A one-dimensional cluster A₃B₂ with contact forces

The real line holds three bosons A of mass 1 and two bosons B of mass 1. H = Σpᵢ²/2mᵢ + Σgᵢⱼδ(xᵢ − xⱼ) over ten pairs (ħ = 1), where g(AA) = −2, g(AB) = −2 and g(BB) = −1. Is A₃B₂ stable, and where is the bottom E of its spectrum?

Decimal bounds, including those on the margin of stability, are rounded outwards (lower ones down, upper ones up). Percentages come from the printed bounds.

A pair of reduced mass μ has the cusp exp(−κ|x|), with κ = −μg: κ(AA) = 2 × 1/2 = 1, κ(AB) = 2 × 1/2 = 1 and κ(BB) = 1 × 1/2 = 1/2. So A₂ is bound at −½ × 1 × 2 = −1, AB is bound at −½ × 1 × 2 = −1 and B₂ is bound at −½ × 1/2 × 1 = −1/4.

Hall–Post: the internal kinetic energy is the sum of the pairs' relative ones with weights (mᵢ + mⱼ)/5, and each weight divides that pair's energy. That gives E ≥ −3 × 1/(2/5) − 6 × 1/(2/5) − (1/4)/(2/5) = −185/8 = −23.1250.

Barta: E is at least the least Hψ/ψ of any positive ψ. The product ψ of the ten cusps cancels every δ, and decays in each gap at the rate a = Σκ of the pairs spanning it. With vᵢ = −∂ᵢ ln ψ/mᵢ, the six orderings up to reflection have
ordering | a | v | Hψ/ψ = −Σ½mv² | probability, rounded to sum to 1
AAABB | 4, 6, 6, 7/2 | −4, −2, 0, 5/2, 7/2 | −8 − 2 − 25/8 − 49/8 = −77/4 | 0.1839
AABAB | 4, 6, 11/2, 7/2 | −4, −2, 1/2, 2, 7/2 | −8 − 2 − 1/8 − 2 − 49/8 = −73/4 | 0.2007
AABBA | 4, 6, 11/2, 4 | −4, −2, 1/2, 3/2, 4 | −8 − 2 − 1/8 − 9/8 − 8 = −77/4 | 0.1756
ABAAB | 4, 11/2, 11/2, 7/2 | −4, −3/2, 0, 2, 7/2 | −8 − 9/8 − 2 − 49/8 = −69/4 | 0.2189
ABABA | 4, 11/2, 11/2, 4 | −4, −3/2, 0, 3/2, 4 | −8 − 9/8 − 9/8 − 8 = −73/4 | 0.0958
BAAAB | 7/2, 11/2, 11/2, 7/2 | −7/2, −2, 0, 2, 7/2 | −49/8 − 2 − 2 − 49/8 = −65/4 | 0.1251
The least value, in AAABB and AABBA, proves E ≥ −77/4 = −19.2500. The probabilities go as 1/Πa, halved for ABABA and BAAAB with no separate mirror image, and averaging with their unrounded values gives E ≤ −18.1404.

The v need not be a gradient. Squaring ∂ᵢ + mᵢvᵢ proves E ≥ −max Σ½mv² whenever the separation speeds of two neighbours, before and after their exchange, add up to at least −2g: 4 for AA, 4 for AB and 2 for BB. The optimum rounds to this, with v reversed and negated in mirror images.
ordering | v | Σ½mv²
AAABB | −3.93, −1.93, 0.07, 2.39, 3.39 | 18.18945
AABAB | −3.95, −1.95, 0.31, 1.99, 3.58 | 18.1388
AABBA | −3.91, −1.91, 0.47, 1.47, 3.88 | 18.1862
ABAAB | −3.97, −1.73, 0.01, 2.01, 3.69 | 18.20505
ABABA | −3.94, −1.62, 0, 1.62, 3.94 | 18.148
BAAAB | −3.76, −2, 0, 2, 3.76 | 18.1376
In ABAAB, for instance, AB has 2.24 + 1.76 = 4 with BAAAB, BA has 1.74 + 2.26 = 4 with AABAB, AA has 2 × 2 = 4 and AB has 1.68 + 2.32 = 4 with ABABA. Hence E ≥ −18.20505.

For an upper bound, let the rate in a gap depend freely on the two groups that it separates: a = 4 for A–A₂B₂, 3.6 for B–A₃B, 5.9 for A₂–AB₂, 5.6 for AB–A₂B and 5.9 for B₂–A₃.
ordering | probability | v | Σ½mv² | contacts Σga
AAABB | 0.1913 | −4, −1.9, 0, 2.3, 3.6 | 18.93 | −8 − 11.8 − 11.8 − 3.6 = −35.2
AABAB | 0.2015 | −4, −1.9, 0.3, 2, 3.6 | 18.33 | −8 − 11.8 − 11.2 − 7.2 = −38.2
AABBA | 0.1814 | −4, −1.9, 0.3, 1.6, 4 | 19.13 | −8 − 11.8 − 5.6 − 8 = −33.4
ABAAB | 0.2123 | −4, −1.6, 0, 2, 3.6 | 17.76 | −8 − 11.2 − 11.2 − 7.2 = −37.6
ABABA | 0.0955 | −4, −1.6, 0, 1.6, 4 | 18.56 | −8 − 11.2 − 11.2 − 8 = −38.4
BAAAB | 0.1180 | −3.6, −2, 0, 2, 3.6 | 16.96 | −7.2 − 11.2 − 11.2 − 7.2 = −36.8
The unrounded entries give E ≤ −18.1529, and sums of 3, 8 and 24 such functions, with identical particles told apart and then symmetrized, give −18.1580, −18.1628 and −18.1634 (2.0 s).

Against E ≤ −18.1634, relative gaps are 27% for Hall–Post, 6.0% for Barta and 0.048% for the unrounded v, whose bound is −18.1722 (10 ms). Uncertified, the optimum's multipliers (and the trial state) give probability 0.209 (0.212) to ABAAB, 0.202 (0.202) to AABAB and 0.195 (0.192) to AAABB, the trial state's three likeliest orderings, while ⟨δ⟩ is 1.96 (1.96) for AA, 1.91 (1.91) for AB and 1.66 (1.68) for BB.

The same bound on the fragments gives thresholds of −10 for B + A₃B, at least −8.5182 for A + A₂B₂, −5 for AB + A₂B, −17/4 for B₂ + A₃ and at least −3.8728 for A₂ + AB₂. So A₃B₂ is stable, by at least 8.1634 and at most 8.1722, against B + A₃B.